Exactly solvable pieces for the spin-1 Heisenberg model on a modulated body-centred cubic lattice, J = (3/4, −1/3, 1)

Spins 1 sit on an infinite body-centred cubic lattice with a periodic pattern of couplings. Its 3D cell has four sites (A1 to A4), and A2(0,0,−1) is A2 shifted by (0,0,−1) cells. Each cell's 16 bonds form three symmetry classes:
class 1, J₁ = 3/4: A1–A2, A1–A2(0,0,−1), A3–A4, A3–A4(1,0,0) (making chains)
class 2, J₂ = −1/3: A1–A4, A1–A4(1,0,0), A1–A4(0,−1,0), A1–A4(0,−1,−1), A2–A3, A2–A3(0,−1,0), A2–A3(0,0,1), A2–A3(−1,−1,0) (making separate nets)
class 3, J₃ = 1: A1–A2(0,−1,−1), A1–A2(−1,−1,−1), A3–A4(1,1,0), A3–A4(1,1,1) (making chains)
H = Σ J Sᵢ·Sⱼ counts each bond once, with ħ = 1. Bound the ground-state energy per site, e.

Decimal bounds are rounded outwards (lower ones down, upper ones up). Gaps and percentages come from the printed numbers.

Let cₖ be the mean of ⟨S·S⟩ over class k. The classes have 1, 2 and 1 bonds per site, so e = (3/4)c₁ − (2/3)c₂ + c₃. An operator inequality on a small piece, averaged over its symmetry copies, constrains c₁, c₂ and c₃ in any state. Minimizing e under such constraints gives a lower bound. A piece's sites are numbered as listed, and a sum of spins shares its letter with its quantum number.

Single bonds allow −2 ≤ c₁, c₂, c₃ ≤ 1, so e ≥ −25/6, with the optimum c = (−2, 1, −2).

Stars.
(a) On the three-arm star {A1, A2, A2(0,−1,−1), A2(−1,−1,−1)}, K = S₂+S₃+S₄ and T = S₁+K give S₁·K = (1/2)T(T+1) − (1/2)K(K+1) − 1, with minimum −4 at (K, T) = (3, 2) (next −3 at (2, 1), then −2 at (1, 0)). Its bonds 1–2 (class 1) and 1–3, 1–4 (class 3) give c₁ + 2c₃ ≥ −4, which the last optimum's −6 violates.
(b) On the four-arm star {A1, A2, A2(0,0,−1), A2(0,−1,−1), A2(−1,−1,−1)}, K = S₂+S₃+S₄+S₅ and T = S₁+K give S₁·K = (1/2)T(T+1) − (1/2)K(K+1) − 1, with minimum −5 at (K, T) = (4, 3) (next −4 at (3, 2), then −3 at (2, 1)). Its bonds 1–2, 1–3 (class 1) and 1–4, 1–5 (class 3) give 2c₁ + 2c₃ ≥ −5, which the last optimum's −8 violates.
By c₂ ≤ 1, (a) and (b), e = (2/3)(−c₂) + (1/4)(c₁ + 2c₃) + (1/4)(2c₁ + 2c₃) ≥ −2/3 − 1 − 5/4 = −35/12, now at c = (−1, 1, −3/2).

Complete multipartite pieces gain nothing, as c = (−1, 1, −3/2) still satisfies all 5 inequalities kept for these pieces, which aren't listed here.

Trial states give upper bounds.
Put A2 and A3 down and A1 and A4 up in every cell. Then 4 of 4, 0 of 8 and 4 of 4 bonds are antiparallel, so c = (−1, 1, −1) and e ≤ −29/12 < −2.4166.
On each antiparallel bond, with i up and j down, now apply exp(−2iθ SˣᵢSʸⱼ), and write s = sin θ, u = cos θ. These gates commute, and a partner of spin S shortens a site's mean spin by u^(2S). Summing 2S over a site's partners gives m = 8. With g = uᵐ⁻¹, a gated bond's ⟨S·S⟩ is multiplied by gᵢgⱼ + s(gᵢ + gⱼ), and any other's by u^(2S) for each partner that its ends don't share:
  c₁ = −u¹⁴ − 2su⁷
  c₂ = u¹⁶
  c₃ = −u¹⁴ − 2su⁷
At s = 0.1, c ≈ (−1.12515, 0.92274, −1.12515) and e ≤ −2.5841.

Each row keeps the pieces above it, except in the last column. Gaps run from the exact fractions above to the −2.5841 of the gated state, relative to its magnitude.
pieces added | inequalities kept for these pieces (the strongest for each left side) | e ≥ | gap | e ≥ from these and single bonds
single bonds | 6 | −4.1667 | 61% | −4.1667
stars | 18 | −2.9167 | 13% | −2.9167
complete multipartite pieces | 5 | −2.9167 | 13% | −4.1667
Of the inequalities kept in all rows together, 21 aren't printed above, as no bound in the table needs them.

So −2.9167 ≤ e ≤ −2.5841. The gated state leaves slack 0.0773 in c₂ ≤ 1, 0.6246 in (a) and 0.4994 in (b). Multiplied by 2/3, 1/4 and 1/4, that is 15%, 47% and 38% of the gap of 0.3326. With e ≤ −2.5841, the inequalities above force c₁ ≤ 0.111; c₂ ≥ 0.501; c₃ ≤ −0.417.